The Hartree–Fock weight in 5-fluorouracil, from energy moments

5-Fluorouracil, C₄H₃FN₂O₂, has the SMILES O=c1[nH]cc(F)c(=O)[nH]1, whose order numbers its heavy atoms. It is held planar, with these (y, z) in Å: O1 (0.61, −2.61), C2 (0.32, −1.43), N3 (−0.99, −0.96), C4 (−1.33, 0.38), C5 (−0.37, 1.33), F6 (−0.69, 2.64), C7 (1.05, 0.99), O8 (1.98, 1.78), N9 (1.26, −0.40). Hydrogens lie on the outer bisectors, with N–H = 1.01 Å and C–H = 1.09 Å. Ĥ is the Coulomb Hamiltonian of 10 of its 12 valence π electrons (56 electrons in all are frozen) in 8 orbitals: π₂² π₃² π₄² π₅² π₆² of Hartree–Fock (RHF) in cc-pVDZ, and the 3 virtual π combinations closest to the STO-3G space. Its rounded integrals define a finite-basis problem, not the continuum one. Energies are in mEh, with totals counted from E(RHF) = −511.342 Eh. The Fock levels are π₂ −665 (25% on C2), π₃ −576 (32% on O8), π₄ −526 (26% each on N3 and O1), π₅ −441 (47% on N9), π₆ −367 (36% on C5), π₇ 163 (38% on C4), π₈ 233 (47% on C2) and π₉ 373 (27% on C7). Percentages are uncertified weights of orbitals on atoms and, below, of vectors in excitations i → a of the RHF determinant (only the largest are listed).

ψ is the lowest of 1176 ¹A′ states (in Cs), with energy E₀. Bound w = |⟨Φ|ψ⟩|², for the RHF determinant Φ, from its Lanczos coefficients a_k (diagonal) and b_k, which encode its energy moments, and a sharp floor under the second level. Bounds are rounded outwards. Widths are taken from the printed bounds; other table entries, intermediate steps and diagnostics use unrounded values.

As exceptions, (V/D)², the share of the variance and the share of the slack come from the printed numbers.

The second ¹A′ level (78% π₆ → π₇), rounded down, is β = 252. A verified Cholesky factorization of Ĥ − β plus a rank-one term proves that only ψ lies below it (this step needs the whole matrix, and is not timed below). So w is Φ's whole weight below 252. These are the heaviest excitations in ψ, each with the norm V and mean energy D of its part of ĤΦ, and the first-order weight (V/D)² (all uncertified):
excitation | coupling V | energy D | (V/D)² | weight in ψ
π₆² → π₇² | 63 | 652 | 0.0093 | 0.0088
π₆² → π₇ π₉ | 47 | 944 | 0.0025 | 0.0044
π₄ π₆ → π₇ π₈ | 40 | 901 | 0.0020 | 0.0026
π₄ π₆ → π₇² | 33 | 907 | 0.0013 | 0.0023
π₅² → π₇ π₉ | 45 | 1254 | 0.0013 | 0.0023

Their V² make up 19% of the variance, b₁² = 242.34². With a₁ = 0, Cantelli's inequality gives w ≥ 252²/(252² + 242.34²) ≈ 0.519. Next, a₂ = 1011.73, so the Ritz values are 505.865 ∓ √(505.865² + 242.34²) = −55.05 and 1066.78. As E₀ is below the first, averaging (Ĥ − 1066.78)² in Φ gives w ≤ (242.34² + 1066.78²)/1121.83² ≈ 0.951 (Gauss). For the other side, the pivots of the Lanczos matrix minus β start from d₁ = −252, with d₂ = 1011.73 − 252 + 242.34²/252 = 992.8. Closing the chain with a* = β + b₂²/d₂ = 252 + 409.71²/992.8 = 421.1 makes β an eigenvalue, with the levels −78, 252 and 1258.8 (Gauss–Radau) and the lowest eigenvector (1, −0.3217, 0.2641). No spectrum with these moments has less weight below β (Chebyshev–Markov–Stieltjes), so w ≥ 1/(1 + 0.3217² + 0.2641²) ≈ 0.852.

Repeating this for 9 steps (8 ms to find a_k and b_k), the lowest levels also enclose E₀ (Lehmann, Ritz). The last column uses the uncertified w = 0.92795:
k | a_k | b_k | d_k | a* | E₀ ≥ | E₀ ≤ | w ≥ | w ≤ | width/(1 − w)
1 | 0 | 242 | −252 | 19 | −233.1 | 0 | 0.519 | 1 | 6.7
2 | 1012 | 410 | 993 | 421 | −78.0 | −55.0 | 0.852 | 0.951 | 1.4
3 | 1532 | 716 | 1111 | 714 | −65.4 | −60.7 | 0.910 | 0.938 | 0.39
4 | 1688 | 821 | 974 | 944 | −63.5 | −62.1 | 0.9221 | 0.9317 | 0.13
5 | 2168 | 951 | 1224 | 991 | −62.93 | −62.54 | 0.9261 | 0.9295 | 0.047
6 | 2119 | 978 | 1128 | 1100 | −62.79 | −62.66 | 0.9273 | 0.9286 | 0.018
7 | 2221 | 1091 | 1121 | 1313 | −62.752 | −62.710 | 0.92774 | 0.92824 | 0.0069
8 | 2355 | 1058 | 1042 | 1327 | −62.742 | −62.726 | 0.92787 | 0.92807 | 0.0028
9 | 2460 | 1117 | 1133 | 1352 | −62.7375 | −62.7323 | 0.927921 | 0.927997 | 0.0011

At k = 3, 64% of the slack is in the lower bound, whose spectrum puts 0.042 at 252. The true second level has 0.0020, and the heaviest excited levels have 0.0054 at 399 (52% π₄ → π₇), 0.0037 at 603 (24% π₆² → π₇ π₈) and 0.0049 at 726 (11% π₄ π₆ → π₇²), uncertified. Lowering β to 95 or 0 would leave w ≥ 0.855 or 0.608. Knowing E₀ = −62.74 would give Eckart's w ≥ 252/314.74 ≈ 0.800, and Gordon's w ≤ 1/(1 + (62.74/242.34)²) ≈ 0.938, and then [0.915, 0.931] at k = 2, [0.9252, 0.9287] at k = 3 and [0.92725, 0.92821] at k = 4.